Bounds on the addition energy of a six-site cluster with 11 bonds in the Hubbard model

The six sites have one orbital each, and the 11 bonds are 1–2–3–4–5, 1–3, 1–4, 2–4, 2–5, 2–6, 3–5 and 3–6. The Hamiltonian is H = −t Σ hᵢⱼ + U Σ nᵢ↑nᵢ↓, where hᵢⱼ = Σσ (c†ᵢσ cⱼσ + h.c.) hops along a bond. Here t = 1 and U = 2, so energies are in units of t.

E(N) is the lowest energy of this finite lattice model with N electrons and any spin. We bound Δ = E(6) + E(4) − 2E(5).

Bounds are rounded outwards (lower ones down, upper ones up). Differences and percentages come from the printed numbers.

The one-electron levels are −3.8951, −0.3973, 0, 1, 1.2924 and 2, so five free electrons leave an open shell, with one in the orbital at 0. Site by site, the frontier orbital is (0.71, 0, 0, 0, −0.71, 0) at 0.

energy | N = 4 | N = 5 | N = 6 | second difference
free electrons | −8.5848 | −8.5848 | −8.5848 | 0.0000
least interaction energy | 0 | 0 | 0 | 0
best determinant found (upper bounds) | −7.371 | −6.613 | −5.201 | 0.654
numerical eigenvector (upper bounds) | −7.460 | −6.845 | −5.534 | 0.696

The numerical eigenvectors have spins 1, 1/2 and 0. To prove Δ > 0, lower bounds on E(4) and E(6) must add up to more than 2×(−6.845) = −13.690. For each N we minimize ⟨H⟩ over moments for which ⟨A†B⟩ is a positive semidefinite matrix and ⟨A†(Σnᵢ − N)⟩ = 0, averaging over the four permutations of the sites that preserve H, and verify the dual solution in interval arithmetic. For N = 5 every multiplet has a member with total Sᶻ = ½, so that is fixed too. At odd N, operators that lead to an impossible sector are set to annihilate the state. Rung 0 draws A and B from 1, cᵢσ, nᵢ, nᵢ↑nᵢ↓, cᵢ↑cᵢ↓ and the spins Sᵢ, and each later rung adds a family, all together with adjoints, spin-rotated images and i ↔ j.

rung | added | most moments | seconds | E(4) ≥ | E(5) ≥ | E(6) ≥ | Δ ≥ | Δ ≤
0 | – | 110 | 0.2 | −8.385 | −8.384 | −7.654 | −2.349 | 3.774
1 | nᵢ↓cᵢ↑ on the 6 sites | 154 | 0.2 | −7.845 | −7.158 | −6.152 | −0.307 | 1.322
2 | Sᶻᵢcⱼ↑ + S⁻ᵢcⱼ↓ on the 11 bonds | 397 | 0.5 | −7.542 | −6.924 | −5.715 | 0.433 | 0.854
3 | Sᶻᵢcₖ↑ + S⁻ᵢcₖ↓ on the 4 pairs i, k two bonds apart | 546 | 0.7 | −7.489 | −6.874 | −5.581 | 0.620 | 0.754
4 | nᵢcⱼ↑ on the 11 bonds | 861 | 2.2 | −7.473 | −6.863 | −5.564 | 0.653 | 0.732
5 | c†ⱼ↓cᵢ↑cᵢ↓ on the 11 bonds | 1244 | 4.2 | −7.463 | −6.853 | −5.543 | 0.684 | 0.712
6 | c†ᵢσ cⱼσ′ and cᵢσ cⱼσ′ on the 11 bonds | 1324 | 4.4 | −7.463 | −6.851 | −5.542 | 0.685 | 0.708

Rung 2 is the first to prove Δ > 0. By the last, five electrons are favoured over both 4 and 6 for every chemical potential between −6.845 + 7.463 = 0.618 and −5.542 + 6.845 = 1.303. Rung 5 shows that the determinants' 0.654 is too low. The last brackets on the three energies are 0.003, 0.006 and 0.008 wide, which makes that on Δ 0.023 wide, or 3.3% of the trial states' |Δ|.

Rung 6 gives these bounds when it is told less about the sector.

rung 6 with | E(4) ≥ | E(5) ≥ | E(6) ≥ | Δ ≥ | Δ ≤
no condition on Sᶻ | −7.463 | −6.856 | −5.542 | 0.685 | 0.718
only ⟨Σnᵢ⟩ = N | −7.463 | −6.857 | −5.542 | 0.685 | 0.720

These are some of the last rung's uncertified moments, with the symmetry-averaged trial states' in brackets.

moment | N = 4 | N = 5 | N = 6
⟨n₁⟩ | 0.808 (0.809) | 0.889 (0.888) | 1.274 (1.292)
⟨n₂⟩ | 0.513 (0.513) | 0.611 (0.611) | 0.644 (0.625)
⟨n₄⟩ | 0.545 (0.544) | 0.855 (0.854) | 0.973 (0.973)
⟨n₆⟩ | 0.813 (0.812) | 1.145 (1.148) | 1.191 (1.192)
Σ⟨nᵢ↑nᵢ↓⟩ | 0.304 (0.305) | 0.678 (0.685) | 1.261 (1.293)

Around other electron numbers, rung 6 gives:

N | E(N) ≥ | E(N) ≤ | Δ ≥ | trial Δ | Δ ≤
2 | −7.467 | −7.466 | – | – | –
3 | −7.698 | −7.697 | 0.464 | 0.468 | 0.470
4 | −7.463 | −7.460 | 0.371 | 0.378 | 0.384
5 | −6.851 | −6.845 | 0.685 | 0.696 | 0.708
6 | −5.542 | −5.534 | 0.241 | 0.252 | 0.268
7 | −3.976 | −3.971 | 0.830 | 0.851 | 0.861
8 | −1.570 | −1.557 | 0.213 | 0.219 | 0.245
9 | 1.075 | 1.076 | – | – | –